Solvable potentials from below for a cosh-type well in three-dimensional hyperbolic space

(a) A particle in three-dimensional hyperbolic space of curvature −1 has H = −∇² + V with V = (1/4) cosh⁴r − 20 sech⁶r (ħ²/2m = 1), where r is the distance from a fixed point. E₀ < E₁ < … are its levels among radial states. Bound the first levels from below, each by its own solvable potential, and enclose the spacing E₁ − E₀.
(b) As in (a), with V = 4 cosh⁴r − 20 sech⁶r.

Bounds are rounded outwards (lower ones down, upper ones up). Percentages and bounds on E₁ − E₀ come from the rounded numbers as printed.

(a) Here ∇²ψ = ψ″ + 2ψ′ coth r, with weight sinh²r. Put y = sech²r ∈ (0, 1], so that y′ = −2y tanh r, tanh²r = 1 − y and V = 1/(4y²) − 20y³.

By the min–max principle, V ≥ V₀ + C everywhere puts each level at least C above the matching level of V₀. The best V₀ can differ for each n.

Level n = 0. The Pöschl–Teller potential V₀ = −30y has levels eₙ = 1 − (4 − 2n)² for n < 2, and a continuum from 1. Since
  y²(V − V₀ − 41/4) = 1/4 − 41y²/4 + 30y³ − 20y⁵ = (1 − y)[(y − 1/4)²(15/4 + 30y + 20y²) + 1/64 + y/4] ≥ 0
min–max gives E₀ ≥ −15 + 41/4 = −19/4.

Level n = 1. The Pöschl–Teller potential V₀ = −525y/16 has levels eₙ = 1 − (17/4 − 2n)² for n < 17/8, and a continuum from 1. Since
  y²(V − V₀ − 47/4) = 1/4 − 47y²/4 + 525y³/16 − 20y⁵ = (y − 1/4)²[(1 − y)(15/16 + 30y + 20y²) + 4847/2304] + (841/2304)(y − 47/116)² ≥ 0
min–max gives E₁ ≥ −65/16 + 47/4 = 123/16.

Level n = 2. The Pöschl–Teller potential V₀ = −56y has levels eₙ = 1 − (6 − 2n)² for n < 3, and a continuum from 1. Since
  y²(V − V₀ − 82/5) = 1/4 − 82y²/5 + 56y³ − 20y⁵ = (y − 1/5)²[y(1 − y)(28 + 20y) + 128y/5 + 134/25] + 89/2500 ≥ 0
min–max gives E₂ ≥ −3 + 82/5 = 67/5.

Upper bounds. The eigenvalues of H on any two-dimensional subspace, its Ritz values, lie above E₀ and E₁ in turn. Take φ = sech⁴r and the orthogonal χ = (y − 2/3)φ. Matrix elements are taken as (g, Hh) = ∫(g′h′ + Vgh). Averaging over the normalized φ², ⟨yⁿ⁺¹⟩/⟨yⁿ⟩ = 2(n + 3)/(2n + 9), so ⟨1/y²⟩ = 35/8, ⟨1/y⟩ = 7/4, ⟨y⟩ = 2/3, ⟨y²⟩ = 16/33, ⟨y³⟩ = 160/429, ⟨y⁴⟩ = 128/429 and ⟨y⁵⟩ = 1792/7293. Then
  (φ, Hφ) = ⟨1/(4y²) + 16 − 16y − 20y³⟩ = 35/32 + 16 − 32/3 − 3200/429 = −4723/4576
  (φ, Hχ) = ⟨−1/(6y²) + 1/(4y) − 32/3 + 104y/3 − 24y² + 40y³/3 − 20y⁴⟩ = −35/48 + 7/16 − 32/3 + 208/9 − 128/11 + 6400/1287 − 2560/429 = −547/1144
  (χ, Hχ) = ⟨1/(9y²) − 1/(3y) + 265/36 − 352y/9 + 68y² − 404y³/9 + 80y⁴/3 − 20y⁵⟩ = 35/72 − 7/12 + 265/36 − 704/27 + 1088/33 − 64640/3861 + 10240/1287 − 35840/7293 = 80501/175032
  ‖χ‖² = ⟨4/9 − 4y/3 + y²⟩ = 4/9 − 8/9 + 16/33 = 4/99
The Ritz values solve (E + 4723/4576)(E − 80501/7072) = 2692881/475904, so E₀ ≤ 15485/2992 − √((482901/77792)² + 2692881/475904) < −1.4 and E₁ ≤ 15485/2992 + √((482901/77792)² + 2692881/475904) < 11.9.

So −4.8 ≤ E₀ ≤ −1.4 and 7.6 ≤ E₁ ≤ 11.9, which gives 9.0 ≤ E₁ − E₀ ≤ 16.7. Numerically (not certified) the levels are −1.52, 10.26 and 23.47, so the lower bounds −4.8, 7.6 and 13.4 miss by 28%, 23% and 85% of the first spacing.

(b) Put y = sech²r ∈ (0, 1], so that y′ = −2y tanh r, tanh²r = 1 − y and V = 4/y² − 20y³.

Level n = 0. The Pöschl–Teller potential V₀ = −35376y/625 has levels eₙ = 1 − (151/25 − 2n)² for n < 151/50, and a continuum from 1. Since
  y²(V − V₀ − 25376/625) = 4 − 25376y²/625 + 35376y³/625 − 20y⁵ = (1 − y)[y(y − 3/5)²(44 + 20y) + (5624/625)(y − 25/38)² + 2/19] ≥ 0
min–max gives E₀ ≥ −22176/625 + 25376/625 = 128/25.

Level n = 1. The Pöschl–Teller potential V₀ = −72y has levels eₙ = 1 − (7 − 2n)² for n < 7/2, and a continuum from 1. Since
  y²(V − V₀ − 197/4) = 4 − 197y²/4 + 72y³ − 20y⁵ = (y − 1/2)²[y(1 − y)(40 + 20y) + 17y + 15/4] + 9(y − 7/12)² ≥ 0
min–max gives E₁ ≥ −24 + 197/4 = 101/4.

Level n = 2. The Pöschl–Teller potential V₀ = −90y has levels eₙ = 1 − (8 − 2n)² for n < 4, and a continuum from 1. Since
  y²(V − V₀ − 58) = 4 − 58y² + 90y³ − 20y⁵ = y(y − 1/2)²[(1 − y)(40 + 20y) + 35] + 22(y − 75/176)² + 7/1408 ≥ 0
min–max gives E₂ ≥ −15 + 58 = 43.

Upper bounds. Take φ = sech⁷r and the orthogonal χ = (y − 4/5)φ. Averaging over the normalized φ², ⟨yⁿ⁺¹⟩/⟨yⁿ⟩ = 2(n + 6)/(2n + 15), so ⟨1/y²⟩ = 143/80, ⟨1/y⟩ = 13/10, ⟨y⟩ = 4/5, ⟨y²⟩ = 56/85, ⟨y³⟩ = 896/1615, ⟨y⁴⟩ = 768/1615 and ⟨y⁵⟩ = 3072/7429. Then
  (φ, Hφ) = ⟨4/y² + 49 − 49y − 20y³⟩ = 143/20 + 49 − 196/5 − 3584/323 = 37817/6460
  (φ, Hχ) = ⟨−16/(5y²) + 4/y − 196/5 + 511y/5 − 63y² + 16y³ − 20y⁴⟩ = −143/25 + 26/5 − 196/5 + 2044/25 − 3528/85 + 14336/1615 − 3072/323 = −807/8075
  (χ, Hχ) = ⟨64/(25y²) − 32/(5y) + 884/25 − 3304y/25 + 909y²/5 − 469y³/5 + 32y⁴ − 20y⁵⟩ = 572/125 − 208/25 + 884/25 − 13216/125 + 50904/425 − 420224/8075 + 24576/1615 − 61440/7429 = 528424/928625
  ‖χ‖² = ⟨16/25 − 8y/5 + y²⟩ = 16/25 − 32/25 + 56/85 = 8/425
The Ritz values solve (E − 37817/6460)(E − 66053/2185) = 651249/1227400, so E₀ ≤ 1072279/59432 − √((3621813/297160)² + 651249/1227400) < 5.84 and E₁ ≤ 1072279/59432 + √((3621813/297160)² + 651249/1227400) < 30.26.

So 5.12 ≤ E₀ ≤ 5.84 and 25.25 ≤ E₁ ≤ 30.26, which gives 19.41 ≤ E₁ − E₀ ≤ 25.14. Numerically (not certified) the levels are 5.779, 29.328 and 56.015, so the lower bounds 5.12, 25.25 and 43.00 miss by 2.8%, 17% and 55% of the first spacing.